Bounds on the charge gap of a C₁₃H₁₃ non-Kekulé triradical with one hexagon in the Hubbard model

The molecule is C₁₃H₁₃, with the SMILES [CH2]C(=C)C=C([CH2])c1ccc([CH2])cc1. Its 13 carbons, numbered in that order, have one π orbital each, and the 13 bonds are 1–2–3, 4–5–6, 7–8–9–10–11, 12–13, 2–4, 5–7, 7–13 and 10–12. The Hamiltonian is H = −t Σ hᵢⱼ + U Σ nᵢ↑nᵢ↓, where hᵢⱼ = Σσ (c†ᵢσ cⱼσ + h.c.) hops along a bond. Here t = 1 and U = 2, so energies are in units of t.

E(N) is the lowest energy of this finite lattice model with N π electrons and any spin. We bound Δ = E(14) + E(12) − 2E(13), the model's ionization energy less its electron affinity.

Bounds are rounded outwards (lower ones down, upper ones up). Differences and percentages come from the printed numbers.

The Hückel levels are ±2.2662, ±1.9137, ±1.5290, ±1, ±0.9296 and 0 (three times), so 13 free electrons leave an open shell, with three in the three orbitals at 0. The graph is bipartite, so particle–hole symmetry gives E(14) = E(12) + 2.

energy | N = 12 | N = 13 | N = 14 | second difference
free electrons | −15.2770 | −15.2770 | −15.2770 | 0.0000
least interaction energy | 0 | 0 | 2 | 2
best determinant found (upper bounds) | −10.346 | −9.753 | −8.346 | 0.814
matrix-product state (upper bounds) | −11.025 | −10.368 | −9.025 | 0.686

To prove Δ > 0, lower bounds on E(12) and E(14) must add up to more than 2×(−10.368) = −20.736. For each N we minimize ⟨H⟩ over moments for which ⟨A†B⟩ is a positive semidefinite matrix and ⟨A†(Σnᵢ − N)⟩ = 0, averaging over the four permutations of the atoms that preserve H, and verify the dual solution in interval arithmetic. For N = 13 every multiplet has a member with total Sᶻ = ½, so that is fixed too. Rung 0 draws A and B from 1, cᵢσ, nᵢ, nᵢ↑nᵢ↓, cᵢ↑cᵢ↓ and the spins Sᵢ, and each later rung adds a family, all together with adjoints, spin-rotated images and i ↔ j.

rung | added | most moments | seconds | E(12) ≥ | E(13) ≥ | E(14) ≥ | Δ ≥ | Δ ≤
0 | – | 409 | 0.6 | −15.278 | −15.278 | −13.278 | −7.820 | 10.506
1 | nᵢ↓cᵢ↑ on the 13 atoms | 553 | 0.8 | −11.906 | −11.122 | −9.906 | −1.076 | 2.194
2 | Sᶻᵢcⱼ↑ + S⁻ᵢcⱼ↓ on the 13 bonds | 1049 | 3.4 | −11.442 | −10.656 | −9.442 | −0.148 | 1.262
3 | Sᶻᵢcₖ↑ + S⁻ᵢcₖ↓ on the 17 pairs i, k two bonds apart | 2076 | 18 | −11.261 | −10.543 | −9.261 | 0.214 | 1.036
4 | c†ⱼ↓cᵢ↑cᵢ↓ on the 13 bonds | 3136 | 41 | −11.246 | −10.535 | −9.246 | 0.244 | 1.020
5 | c†ᵢσ cⱼσ′ and cᵢσ cⱼσ′ on the 13 bonds | 3698 | 77 | −11.221 | −10.521 | −9.221 | 0.294 | 0.992

Rung 3 is the first to prove Δ > 0. By the last, 13 electrons are favoured over both 12 and 14 for every chemical potential between −10.368 + 11.221 = 0.853 and −9.221 + 10.368 = 1.147. The last brackets on the three energies are 0.196, 0.153 and 0.196 wide, which makes that on Δ 0.698 wide, or 102% of the trial states' |Δ|.

Rung 3 gives these bounds when it is told less about the sector.

rung 3 with | E(12) ≥ | E(13) ≥ | E(14) ≥ | Δ ≥ | Δ ≤
no condition on Sᶻ | −11.261 | −10.545 | −9.261 | 0.214 | 1.040
only ⟨Σnᵢ⟩ = N | −11.261 | −10.545 | −9.261 | 0.214 | 1.040

These are some of the last rung's uncertified moments, with the symmetry-averaged trial states' in brackets.

moment | N = 12 | N = 13 | N = 14
⟨n₁⟩ | 0.939 (0.991) | 1.000 (1.000) | 1.061 (1.009)
⟨n₂⟩ | 0.947 (0.992) | 1.000 (1.000) | 1.054 (1.008)
⟨n₄⟩ | 0.885 (0.971) | 1.000 (1.000) | 1.115 (1.029)
⟨n₅⟩ | 0.929 (0.962) | 1.000 (1.000) | 1.071 (1.038)
⟨n₆⟩ | 0.909 (0.944) | 1.000 (1.000) | 1.091 (1.056)
⟨n₇⟩ | 0.908 (0.849) | 1.000 (1.000) | 1.092 (1.151)
⟨n₈⟩ | 0.950 (0.946) | 1.000 (1.000) | 1.050 (1.054)
Σ⟨nᵢ↑nᵢ↓⟩ | 1.568 (1.691) | 1.933 (2.018) | 2.568 (2.691)

For other values of U rung 3 gives:

U | E(12) | E(13) | E(14) | Δ ≥ | trial Δ | Δ ≤
1 | [−13.028, −12.929] | [−12.686, −12.602] | [−12.028, −11.925] | 0.148 | 0.350 | 0.518
4 | [−8.884, −8.368] | [−7.453, −7.150] | [−4.884, −4.368] | 0.532 | 1.564 | 2.170
8 | [−6.563, −5.796] | [−4.344, −4.080] | [1.437, 2.204] | 3.034 | 4.568 | 5.096
16 | [−4.881, −4.098] | [−2.251, −2.124] | [11.119, 11.902] | 10.486 | 12.052 | 12.306